7 repelling beads joined by 10 springs

Classical beads a to g move in three dimensions. Each of the springs ab, ac, ad, bc, bd, be, bf, cd, ef, fg has the energy r²/2, and each of the 21 pairs of beads adds 1/r³, r being their distance. Springs can cross. Enclose the lowest energy E₀.

Bounds are rounded outwards (lower ones down, upper ones up), the best c down, and energies in other dimensions up. Unless stated otherwise, gaps come from the printed bounds.

For any w > 0, 1/r³ ≥ m(w) − wr²/2 with m = (5/2)(w/3)^(3/5), and equality at w = 3/r⁵. Giving each pair a weight w leaves Σ m(w) plus a quadratic form in the positions, with the matrix Ω = L − L(w), where L is the springs' graph Laplacian and L(w) that of the weights. So Ω ⪰ 0 proves E₀ ≥ Σ m(w).

Equal weights. The degrees are 3, 5, 3, 3, 2, 3, 1, and det(λ − L) = λ(λ − 4)²(λ⁴ − 12λ³ + 45λ² − 58λ + 21). Its lowest nonzero root, 0.59615, must cover the eigenvalue 7w of L(w), so w = 0.08516 (rounded down) and E₀ ≥ 6.19.

Paths. There are 10, 8, 3 pairs at graph distances D = 1, 2, 3. Try w = c/D⁵. By Cauchy–Schwarz a pair's r² is at most D times the sum of r² along a shortest path, so it loads each spring there by c/D⁴, shared equally among such paths. The loads, divided by c, are
bf: 1 + 4/16 + 3/81 = 1.287
be: 1 + 3/16 = 1.1875
fg: 1 + 2/16 + 3/81 = 1.162
ab bc bd: 1 + 2/16 + 1/81 = 1.1373
ef: 1 + 1/16 = 1.0625
ac ad cd: 1
Loads up to 1 keep Ω ⪰ 0, so c ≈ 0.7770. The unrounded c gives m ≈ 1.11151, 0.13894, 0.04117 and E₀ ≥ 12.35. Testing Ω directly allows c = 0.8414, for 12.95.

Free weights. E is convex in the Gram matrix of the beads, so its minimum in 6 dimensions is easy to find, and its unrounded distances give the best w, here rounded down.
pairs | D | r | w | m | r in 3D
ab bc bd | 1 | 1.291 | 0.837 | 1.1623 | 1.29
ac ad cd | 1 | 1.239 | 1.02 | 1.3087 | 1.24
be | 1 | 1.300 | 0.807 | 1.1371 | 1.30
bf | 1 | 1.339 | 0.698 | 1.0423 | 1.34
ef | 1 | 1.252 | 0.976 | 1.2745 | 1.25
fg | 1 | 1.289 | 0.843 | 1.1672 | 1.29
ae ce de | 2 | 2.394 | 0.0381 | 0.1821 | 2.29–2.60
af cf df | 2 | 2.463 | 0.033 | 0.1670 | 2.31–2.55
bg | 2 | 2.586 | 0.0259 | 0.1444 | 2.59
eg | 2 | 2.390 | 0.0384 | 0.1829 | 2.38
ag cg dg | 3 | 3.593 | 0.00501 | 0.0539 | 3.31–3.75
Ω has the diagonal 0.047, 0.958, 0.047, 0.047, 0.064, 0.384, 0.078, and exact elimination finds only the positive pivots 0.05, 0.391, 0.02, 0.009, 0.003, 0.001. So E₀ ≥ 13.570. Weights of 14 digits (<0.01 s) give 13.593, and with the best of 150 descents in 3D,
13.593 ≤ E₀ ≤ 13.604.

Relative to the upper bound, the gap is 54% with equal weights, 9.2% with paths, 4.8% with the best c and 0.081% with free weights. The relaxed optimum spans 4 dimensions (numerically), with Σx² = 11.4, 1.79, 0.767, 0.767 along its principal axes. The trial has Σx² = 11.6, 2.44, 0.769. Of the gap, from unrounded values, 0.2% is the quadratic form Ω, and the tangents lose 99.8%, led by the rows of ae (51.7%), af (31.2%) and ag (15.6%). The best energies found in 1D (19.367) and in 2D (14.244) obey the same bound.